Ground-state phase diagram of the hard-core lattice gas on the centred rectangular lattice

The infinite centred rectangular lattice consists of the integer points (x, y) with x + y even, with metric R² = x² + 2y². Each site has an occupation n = 0 or 1, and H = Σ V nᵢnⱼ − Σ μ nᵢ, counting each pair once, with couplings labelled by symmetry class. No two particles may form a pair of class 1, 2, 3 or 4.

class | R² | example | pairs per site
1 | 3 | (0,0) to (1,1) | 2
2 | 4 | (0,0) to (2,0) | 1
3 | 8 | (0,0) to (0,2) | 1
4 | 11 | (0,0) to (3,1) | 2
5 | 12 | (0,0) to (2,2) | 2
7 | 19 | (0,0) to (1,3) | 2
8 | 24 | (0,0) to (4,2) | 2

Bound the ground-state energy per site, E₀, for all real V₅, V₇, V₈ and μ.

With spatial averages θ = ⟨n⟩ and P = ⟨nᵢnⱼ⟩, the energy per site is E = −μθ + 2V₅P₅ + 2V₇P₇ + 2V₈P₈. An inequality that holds in every state of a small cluster can be averaged over all the cluster's symmetry images. That makes it a linear constraint on these moments in any configuration, periodic or not. Below, a, b, c, … are the values on a cluster's sites, in order, and brackets give the classes of their pairs.

On the 4-site cluster a (0,0), b (2,0), c (−1,1), d (1,3) [ab, ac, bc excluded; cd in class 5; ad, bd in 7], the integer N = a+b+c−d has ⟨N⟩ = 2θ and ⟨N²⟩ = 4θ − 2P₅ − 4P₇, so N(N−1) ≥ 0 gives L₁ = θ − P₅ − 2P₇ ≥ 0.
On the 4-site cluster a (1,−1), b (−2,0), c (0,0), d (2,2) [ab, ac, bc excluded; cd in 5; ad in 7; bd in 8], N = a+b+c−d has ⟨N⟩ = 2θ and ⟨N²⟩ = 4θ − 2P₅ − 2P₇ − 2P₈, so N(N−1) ≥ 0 gives L₂ = θ − P₅ − P₇ − P₈ ≥ 0.
On a (−1,−1), b (1,−1), c (−2,0), d (0,0), e (2,0), f (−1,1), g (1,1), k (0,2), l (2,2), m (1,3), add these lines, whose means follow the arrows:
  −(a + b + d + e + f + g + k + l) → −8θ
  ag + bf + dl + ek → 4P₅
  ak + bk + bl + em → 4P₇
  al − cm → 0, in a further class 9, with R² = 27
Over 31 allowed states the least sum is −1, so L₃ = 1 − 8θ + 4P₅ + 4P₇ ≥ 0.
On a (−1,−1), b (1,−1), c (3,−1), d (−2,0), e (0,0), f (2,0), g (−1,1), k (1,1), l (3,1), m (0,2), o (2,2), add:
  −(b + e + f + g + k + m) → −6θ
  bg + fm → 2P₅
  bm − co → 0, in class 7
  −(al + do) → −2P₈
  cd − dl → 0, in a further class 9′, with R² = 27
Over 40 allowed states the least sum is −1, so L₄ = 1 − 6θ + 2P₅ − 2P₈ ≥ 0.

These, with the obvious P₅ ≥ 0, P₇ ≥ 0 and P₈ ≥ 0, enclose a polytope with 6 vertices. As E is linear, its least value at a vertex bounds E₀ from below.

vertex | k with Lₖ = 0 | θ | P₅ | P₇ | P₈ | E
I | 1, 2 | 0 | 0 | 0 | 0 | 0
II | 1, 2, 3, 4 | 1/4 | 1/4 | 0 | 0 | (2V₅ − μ)/4
III | 1, 3, 4 | 1/6 | 0 | 1/12 | 0 | (V₇ − μ)/6
IV | 1, 2, 4 | 1/7 | 0 | 1/14 | 1/14 | (V₇ + V₈ − μ)/7
V | 2, 3, 4 | 1/8 | 0 | 0 | 1/8 | (2V₈ − μ)/8
VI | 3 | 1/8 | 0 | 0 | 0 | −μ/8

Periodic structures realize these:
I: the empty lattice.
II: particles only at (0,0), with periods (2,2), (2,−2) (4-site cell).
III: particles only where 3x − y ≡ 0 mod 12 (6-site cell).
IV: particles only where x + 2y ≡ 0 mod 7 (7-site cell).
V: particles only where x + 2y ≡ 0 mod 8 (8-site cell).
VI: particles only where 2x + y ≡ 0 mod 8 (8-site cell).

As all 6 are realized, the bound is always exact. A realized vertex is a ground state wherever no adjacent vertex (in brackets) is lower, for example:
IV: μ ≥ V₇ + V₈ (I), 14V₅ ≥ 4V₇ + 4V₈ + 3μ (II), V₇ ≥ 6V₈ + μ (III), 6V₈ + μ ≥ 8V₇ (V).
V: μ ≥ 2V₈ (I), 4V₅ ≥ 2V₈ + μ (II), 4V₇ ≥ 6V₈ + μ (III), 8V₇ ≥ 6V₈ + μ (IV), V₈ ≤ 0 (VI).
VI: μ ≥ 0 (I), 4V₅ ≥ μ (II), 4V₇ ≥ μ (III), V₈ ≥ 0 (V).

The last table starts from the box in which each moment has its own range, and admits the Lₖ by cluster size. It counts the region's vertices and those that a structure realizes. The searches whose results were kept took 0.1 s, with candidate clusters and inequalities already listed.

inequalities | vertices | realized | relative volume
none | 16 | 1 | 46900
up to 4 sites | 6 | 1 | 1470
up to 10 sites | 6 | 5 | 1.06
up to 11 sites | 6 | 6 | 1.00